Free energy of the Ising ferromagnet on the Cairo pentagonal lattice

The infinite Cairo pentagonal lattice has sites A to F in each cell (x,y). The bonds are A–B, A–C, A–E(0,−1), B–C(1,0), B–D, B–F(0,−1), C–E, D–E, D–F, E–F(−1,0) and their translates, where a bare letter means cell 0. Each site has a spin + or −, and δᵢⱼ is 1 for equal spins and 0 otherwise. The Boltzmann weight has a factor (3/2)^δᵢⱼ for each bond. Up to a shift of the energy's zero, that is H = −ΣJσᵢσⱼ with βJ = 0.203. Z sums these weights on a box of N sites with free boundaries. Bound p = lim (ln Z)/N, which is −βf per site.

Bounds are rounded outwards (lower ones down, upper ones up). Gaps and percentages come from the printed numbers.

The best product state found is uniform. By Gibbs–Bogoliubov, p is at least any state's entropy plus its mean log weight, here ln 2 + (5/6) ln(3/2), so p ≥ 1.0310.

Order the sites by y, then x, then letter, and write the weight as a product of one factor W per site, which depends on that site and on a few earlier ones, its shield. Summing over the last site turns its W into a number R(shield), and so on backwards, so each site multiplies Z by between min R and max R. Moving a positive factor from some sites in one W to their translates in another leaves p unchanged, and can make R more even. Each site is numbered 0, and its shield 1, 2, … is the first k of its list, but always includes those before the semicolon, with which it interacts.
A: E(0,−1); F(0,−1), B(−1,0), F(−1,0), E(1,−1), F(1,−1), E(2,−1), E(−1,0), F(2,−1), F(−2,0)
B: A, F(0,−1); F(−1,0), E(1,−1), F(1,−1), B(−1,0), E(2,−1), F(2,−1), E(−1,0), E(3,−1)
C: A, B(−1,0); F(−1,0), B, E(−1,0), F(1,−1), E(1,−1), F(−2,0), E(2,−1), E(−2,0)
D: B; F(−1,0), C, F(1,−1), E(1,−1), E(−1,0), E(2,−1), F(2,−1), F(−2,0), E(−2,0)
E: D, C, F(−1,0); E(−1,0), B, F(1,−1), E(1,−1), F(−2,0), E(−2,0), E(2,−1)
F: D; E, B, F(1,−1), E(1,−1), F(−1,0), E(2,−1), E(−1,0), F(2,−1), F(−2,0)
Shield states are listed up to reversing all spins.

With nothing moved, only the sites that interact with site 0 matter.
A: W = (3/2)^δ₀₁, and R = 3/2 + 1 = 5/2 always.
B: W = (3/2)^(δ₀₁ + δ₀₂), so R(++) = 9/4 + 1 = 13/4, R(+−) = 2×3/2 = 3.
C: W = (3/2)^(δ₀₁ + δ₀₂), so R(++) = 9/4 + 1 = 13/4, R(+−) = 2×3/2 = 3.
D: W = (3/2)^δ₀₁, and R = 3/2 + 1 = 5/2 always.
E: W = (3/2)^(δ₀₁ + δ₀₂ + δ₀₃), so R(+++) = 27/8 + 1 = 35/8, R(++−) = R(+−+) = R(+−−) = 9/4 + 3/2 = 15/4.
F: W = (3/2)^δ₀₁, and R = 3/2 + 1 = 5/2 always.
Hence 5/2 × 3 × 3 × 5/2 × 15/4 × 5/2 ≤ e^(6p) ≤ 5/2 × 13/4 × 13/4 × 5/2 × 35/8 × 5/2, and 1.044 ≤ p ≤ 1.098.

At k = 2, move factors from 1,2 of B to 0,2 of A.
A: W = (3/2)^δ₀₁ · (11/10)^δ₀₂, so R(++) = 33/20 + 1 = 53/20, R(+−) = 3/2 + 11/10 = 13/5.
B: W = (3/2)^(δ₀₁ + δ₀₂) · (10/11)^δ₁₂, so R(++) = 45/22 + 10/11 = 65/22, R(+−) = 2×3/2 = 3.
C: W = (3/2)^(δ₀₁ + δ₀₂), so R(++) = 9/4 + 1 = 13/4, R(+−) = 2×3/2 = 3.
D: W = (3/2)^δ₀₁, and R = 3/2 + 1 = 5/2 always.
E: W = (3/2)^(δ₀₁ + δ₀₂ + δ₀₃), so R(+++) = 27/8 + 1 = 35/8, R(++−) = R(+−+) = R(+−−) = 9/4 + 3/2 = 15/4.
F: W = (3/2)^δ₀₁, and R = 3/2 + 1 = 5/2 always.
Hence 13/5 × 65/22 × 3 × 5/2 × 15/4 × 5/2 ≤ e^(6p) ≤ 53/20 × 3 × 13/4 × 5/2 × 35/8 × 5/2, and 1.048 ≤ p ≤ 1.094.

At k = 3, move factors from 1,2 of A to 2,0 of F; 1,2 of B to 0,2 of A; 1,2 of C to 0,3 of A; 2,3 of C to 3,0 of F; 1,2 of D to 0,3 of B; 2,3 of E to 0,3 of C; 1,2 of E to 0,3 of D and 1,3 of E to 0,2 of D.
A: W = (3/2)^δ₀₁ · (75/76)^δ₁₂ · (27/25)^δ₀₂ · (13/12)^δ₀₃, so R(+++) = 1053/608 + 75/76 = 87/32, R(++−) = 243/152 + 325/304 = 811/304, R(+−+) = 13/8 + 27/25 = 541/200, R(+−−) = 3/2 + 117/100 = 267/100.
B: W = (3/2)^(δ₀₁ + δ₀₂) · (25/27)^δ₁₂ · (76/75)^δ₀₃, so R(+++) = 19/9 + 25/27 = 82/27, R(++−) = 25/12 + 76/81 = 979/324, R(+−+) = R(+−−) = 38/25 + 3/2 = 151/50.
C: W = (3/2)^(δ₀₁ + δ₀₂) · (12/13)^δ₁₂ · (64/65)^δ₂₃ · (27/25)^δ₀₃, so R(+++) = 2.20857 + 0.90888 ≈ 3.117, R(++−) = 2.077 + 0.997 = 3.074, R(+−+) = 1.620 + 1.500 = 3.120, R(+−−) = 1.477 + 1.595 = 3.072.
D: W = (3/2)^δ₀₁ · (75/76)^δ₁₂ · (27/25)^(δ₀₂ + δ₀₃), so R(+++) = 1.7266 + 0.9868 ≈ 2.713, R(++−) = 1.59868 + 1.06579 ≈ 2.664, R(+−+) = 1.620 + 1.080 = 2.700, R(+−−) = 1.500 + 1.166 = 2.666.
E: W = (3/2)^(δ₀₁ + δ₀₂ + δ₀₃) · (25/27)^(δ₁₂ + δ₁₃ + δ₂₃), so R(+++) = 2.679 + 0.794 = 3.473, R(++−) = R(+−+) = R(+−−) = 2.083 + 1.389 = 3.472.
F: W = (3/2)^δ₀₁ · (76/75)^δ₀₂ · (65/64)^δ₀₃, so R(+++) = 1.544 + 1 = 2.544, R(++−) = 1.520 + 1.016 = 2.536, R(+−+) = 1.5234 + 1.0133 ≈ 2.537, R(+−−) = 1.500 + 1.029 = 2.529.
Hence, rounding outwards, 811/304 × 151/50 × 3.072 × 2.664 × 3.472 × 2.529 ≤ e^(6p) ≤ 87/32 × 82/27 × 3.120 × 2.714 × 3.474 × 2.544, and 1.060 ≤ p ≤ 1.072.

Next, arbitrary moved factors are optimized for each side separately, the lower one by a local search. The upper bound is then the Markov entropy decomposition, which replaces the entropy per site by that of a site given its shield. Gaps are relative to Δ = p − 1.0310, the gain over uniformly random states, which is 0.0343 at the midpoint of the best bounds.
k | shield states | p ≥ | p ≤ | gap/Δ | time
1 | 11 | 1.044 | 1.098 | 157% | 0.08 s
2 | 14 | 1.051 | 1.081 | 87% | 0.1 s
3 | 24 | 1.0615 | 1.0692 | 22% | 0.1 s
4 | 48 | 1.0643 | 1.0663 | 5.8% | 0.1 s
6 | 192 | 1.065239 | 1.065304 | 0.19% | 0.2 s
8 | 768 | 1.065261 | 1.065281 | 0.058% | 1 s
10 | 3,072 | 1.0652704 | 1.0652716 | 0.0035% | 20 s

The Bethe approximation, 1.06505, lies 0.64% of Δ below the best lower bound. At k = 6, the upper bound is 1.098 with nothing moved, no better with one-site factors, 1.065309 with pairs, no better with triples and 1.065304 with four-site factors, as with all factors.

The local distribution that attains the k = 10 upper bound has, uncertified, ⟨δᵢⱼ⟩ = 0.602, against 0.500 in the product state. With the weight (3/2)^(δᵢⱼ) changed to w^(δᵢⱼ), w = 250/167 gives p ≤ 1.0632691 and w = 1503/1000 gives p ≤ 1.0672758. As p is convex in ln w, with slope (5/3)⟨δᵢⱼ⟩, chords to p ≥ 1.0652704 prove 0.6009 ≤ ⟨δᵢⱼ⟩ ≤ 0.6023, averaged over bonds. For the entropy s = p − (5/3)⟨δᵢⱼ⟩ ln(3/2) that means 0.65825 ≤ s ≤ 0.65920, out of ln 2 = 0.693.